A two-electron GaSb quantum dot in a magnetic field

Two electrons move in a continuous plane with ħω₀ = 2 meV of parabolic confinement and a perpendicular field of 1 T. GaSb is modelled by one band with m* = 0.041, dielectric constant 15.7 and |g*| = 9, taking 1 hartree = 27211.4 meV and μ_B = 0.057884 meV/T as exact. Is the ground state a singlet or a triplet?

Bounds on ε, on energies and on the fields at which levels change order are rounded outwards (lower ones down, upper ones up). Percentages come from the printed bounds.

In meV, ½ħω_c = 0.057884 × 1/0.041 = 1.41180, ħω = √(2² + 1.41180²) = 2.44810, and the effective hartree is 27211.4 × 0.041/15.7² = 4.52622. So the relative motion is p² + r²/4 + λ/r with λ = √(4.52622/2.44810) = 1.35973. If λ/r raises its lowest level of angular momentum m by ε, the energy is 2.44810(2 + m + ε) − 1.41180m, less 9 × 0.057884 × 1 = 0.52096 for the triplets of odd m. Only m ≥ 0 can win.

In the free state, Bazley gives ε ≥ min(λ/⟨r⟩, 2), and first order ε ≤ λ⟨r⟩/(2m + 1). The tangent 1/r ≥ 3/2a − r²/2a³ leaves an oscillator.
m | ⟨r⟩ | Bazley | a | tangent | first order
0 | √(π/2) | 1.084 | 1.7 | 1.19976 + 1(√0.44648 − 1), so 0.867 | 1.705
1 | (3/2)√(π/2) | 0.723 | 2.2 | 0.9271 + 2(√0.7446 − 1), so 0.652 | 0.853
2 | (15/8)√(π/2) | 0.578 | 2.6 | 0.7845 + 3(√0.8453 − 1), so 0.542 | 0.640

Now let f be that state times n powers of r. Rayleigh–Ritz gives upper bounds, and the inner projection λ/r ≥ λ|g⟩⟨g|r|g⟩⁻¹⟨g|, on the functions g = (free Hamiltonian − energy)f, gives lower ones.
m | at λ = 0 | simple bounds | n = 8
0 | 4.896 | [7.549, 9.071] | [8.02858, 8.02859]
1 | 5.412 | [7.181, 7.500] | [7.36488, 7.36489]
2 | 6.969 | [8.383, 8.536] | [8.48554, 8.48555]
The tangent at a = 2.9 puts m = 3 above 8.643 even with the Zeeman term, and rises by about 0.90 for each further m. So the ground state is the m = 1 triplet, with the m = 0 singlet 0.66369 to 0.66371 meV higher. The simple bounds already decide among the listed m.

The first five m have these energies at other fields, where a higher m may lie lower.
B (T) | ħω | λ | m = 0 | m = 1 | m = 2 | m = 3 | m = 4
0 | √(4 + 0²) = 2.000 | 1.504 | [6.769, 6.770] | [7.754, 7.755] | [9.366, 9.367] | [11.154, 11.155] | [13.016, 13.017]
0.25 | √(4 + 0.3530²) = 2.031 | 1.493 | [6.857, 6.858] | [7.378, 7.379] | [8.795, 8.796] | [10.128, 10.129] | [11.798, 11.799]
0.5 | √(4 + 0.7059²) = 2.121 | 1.461 | [7.112, 7.113] | [7.206, 7.207] | [8.480, 8.481] | [9.415, 9.416] | [10.949, 10.950]
1.5 | √(4 + 2.118²) = 2.913 | 1.247 | [9.305, 9.306] | [7.980, 7.981] | [9.074, 9.075] | [8.827, 8.828] | [10.236, 10.237]
2 | √(4 + 2.824²) = 3.460 | 1.144 | [10.778, 10.779] | [8.860, 8.861] | [10.005, 10.006] | [9.313, 9.314] | [10.808, 10.809]
3 | √(4 + 4.235²) = 4.684 | 0.9830 | [13.986, 13.987] | [11.002, 11.003] | [12.380, 12.381] | [10.929, 10.930] | [12.724, 12.725]

These selected pairs of levels provably change order:
m | n | between (T) | width/upper end | time
0 and 1 | 2 | 0.5548 and 0.5642 | 1.7% | 0.22 s
0 and 1 | 3 | 0.55798 and 0.55817 | 0.034% | 0.24 s
0 and 1 | 4 | 0.55801 and 0.55803 | 0.0036% | 0.23 s
1 and 3 | 8 | 2.83107 and 2.83108 | 0.00035% | 0.21 s